The one-dimensional soft-Coulomb model of [He–H–H]⁺

Three electrons on a continuous line repel by w(r) = 1/√(r² + 1), in atomic units. Fixed nuclei of charges 2, 1 and 1 at x = −2.75, 0.25 and 2.75 attract each with v(x) = −2/√((x + 2.75)² + 1) − 1/√((x − 0.25)² + 1) − 1/√((x − 2.75)² + 1). E is the lowest doublet, and E′ the second doublet. Nuclear repulsion is not included.

Bounds, including those on v, orbital energies and Onsager's cost, are rounded outwards (lower ones down, upper ones up). Gaps and the percentage recovered come from the printed numbers.

Cutting the line at ±12 with Neumann conditions can only lower E, and v ≥ −0.364 outside. With one, two or three electrons out there, their repulsion dropped and the rest bounded as below, the energy is at least −3.491 − 0.364 = −3.855, −2.039 − 2 × 0.364 = −2.767 or −3 × 0.364 = −1.092. So a lower bound for |x| < 12 holds on the whole line, up to −3.855.

At the nuclei, v(−2.75) = −2 − 1/√10 − 1/√31.25 = −2.495, v(0.25) = −2/√10 − 1 − 1/√7.25 = −2.004 and v(2.75) = −2/√31.25 − 1/√7.25 − 1 = −1.729. Inside the cuts, orbitals 1 to 4 have energies of at least −2.039, −1.701, −1.377, −1.083. Dropping w gives E ≥ −2 × 2.039 − 1.701 = −5.779.

Onsager: w is positive definite, so the three electrons with countercharges 1.3, 0.8 and 0.6 at −2.75, 0.25 and 2.75 have energy ≥ 0, self-terms included. In place of their repulsion, v becomes −0.7/√((x + 2.75)² + 1) − 0.2/√((x − 0.25)² + 1) − 0.4/√((x − 2.75)² + 1), at a cost of ½(3 + 1.3² + 0.8² + 0.6²)w(0) + 0.48w(2.5) + 1.04w(3) + 0.78w(5.5) ≤ 3.492. The new levels inside the cuts give E ≥ −2 × 0.603 − 0.450 − 3.492 = −5.148, recovering 49% of w's effect (about 1.30).

A preliminary trial state gives E ≤ −4.47. Bazley's inequality w ≥ P[P(w + c)⁻¹P]⁻¹P − c holds for any projection P and shift c > 0. If P keeps the orbital products with energy under the cutoff −4.47 + 3c, all others stay at or above −4.47, and a finite matrix gives the bound. Projected singly, the pairs in the orbitals (1,1,2), even or odd under exchange, would trade means for harmonic means:
pair | number | ⟨w⟩ | 1/⟨1/(w + 0.1)⟩ − 0.1
(1,1) even | 1 | 0.702 | 0.624
(1,2) odd | 1.5 | 0.423 − 0.079 ≈ 0.344 | 0.307
(1,2) even | 0.5 | 0.423 + 0.079 ≈ 0.502 | 0.396
First order is about −5.779 + 0.702 + 1.5 × 0.344 + 0.5 × 0.502 ≈ −4.310. The cutoff −4.17 keeps 30 doublets and gives −4.490. The best trial state's main configurations in the first eight orbitals have these uncertified weights.
orbitals | energy | in that matrix's lowest state | in the best trial state
(1,1,2) | −2 × 2.039 − 1.701 = −5.779 | 0.7058 | 0.6922
(1,1,3) | −2 × 2.039 − 1.377 = −5.455 | 0.2367 | 0.2388
(1,1,4) | −2 × 2.039 − 1.083 = −5.161 | 0.0256 | 0.0272
(1,2,4) | −2.039 − 1.701 − 1.083 = −4.823 | 0.0111 | 0.0124
(2,2,3) | −2 × 1.701 − 1.377 = −4.779 | 0.0051 | 0.0072
(1,2,3) | −2.039 − 1.701 − 1.377 = −5.117 | 0.0073 | 0.0067
(2,3,3) | −1.701 − 2 × 1.377 = −4.455 | 0.0024 | 0.0032
all others | – | 0.0060 | 0.0123

Rayleigh–Ritz with walls at ±12 gives upper bounds, and gaps are relative to w's effect, 1.30.
c | cutoff | Neumann states | lower | upper | gap | time
0.1 | −4.17 | 30 | −4.490 | −4.468 | 1.7% | 40 ms
0.3 | −3.57 | 76 | −4.4808 | −4.4734 | 0.57% | 40 ms
0.7 | −2.37 | 302 | −4.4773 | −4.4754 | 0.15% | 80 ms
1.5 | 0.03 | 1429 | −4.47618 | −4.47590 | 0.022% | 1.5 s
At the fixed cutoff −2.37, c = 0.035 gives −4.4796, c = 0.35 gives −4.4780, c = 0.7 gives −4.4773 and c = 0.77 gives only the omitted states' −2.37 − 3 × 0.77 = −4.68. Altogether −4.47618 ≤ E ≤ −4.47590.

The same method encloses the other state.
state | bound without w (inside the cuts) | main orbitals and weight | lower | upper | minus E
second doublet | −5.455 | (1,2,2), 68% | −4.25709 | −4.25692 | [0.21881, 0.21926]

Moving the three nuclei gives:
spacings | nuclear repulsion | that plus E | E′ − E
2, 1.5 | w(1.5) + 2w(2) + 2w(3.5) = 1.9986 | [−3.1052, −3.1041] | [0.3039, 0.3062]
2.5, 2 | w(2) + 2w(2.5) + 2w(4.5) = 1.6239 | [−3.13183, −3.13098] | [0.24722, 0.24883]
3, 2.5 | w(2.5) + 2w(3) + 2w(5.5) = 1.361617 | [−3.11457, −3.11428] | [0.21881, 0.21926]
3.5, 3 | w(3) + 2w(3.5) + 2w(6.5) = 1.1698 | [−3.0829, −3.0809] | [0.19748, 0.20004]
4.5, 4 | w(4) + 2w(4.5) + 2w(8.5) = 0.9101 | [−3.0146, −3.0125] | [0.1354, 0.1394]
So along this path the total has a local minimum between (2, 1.5) and (3, 2.5).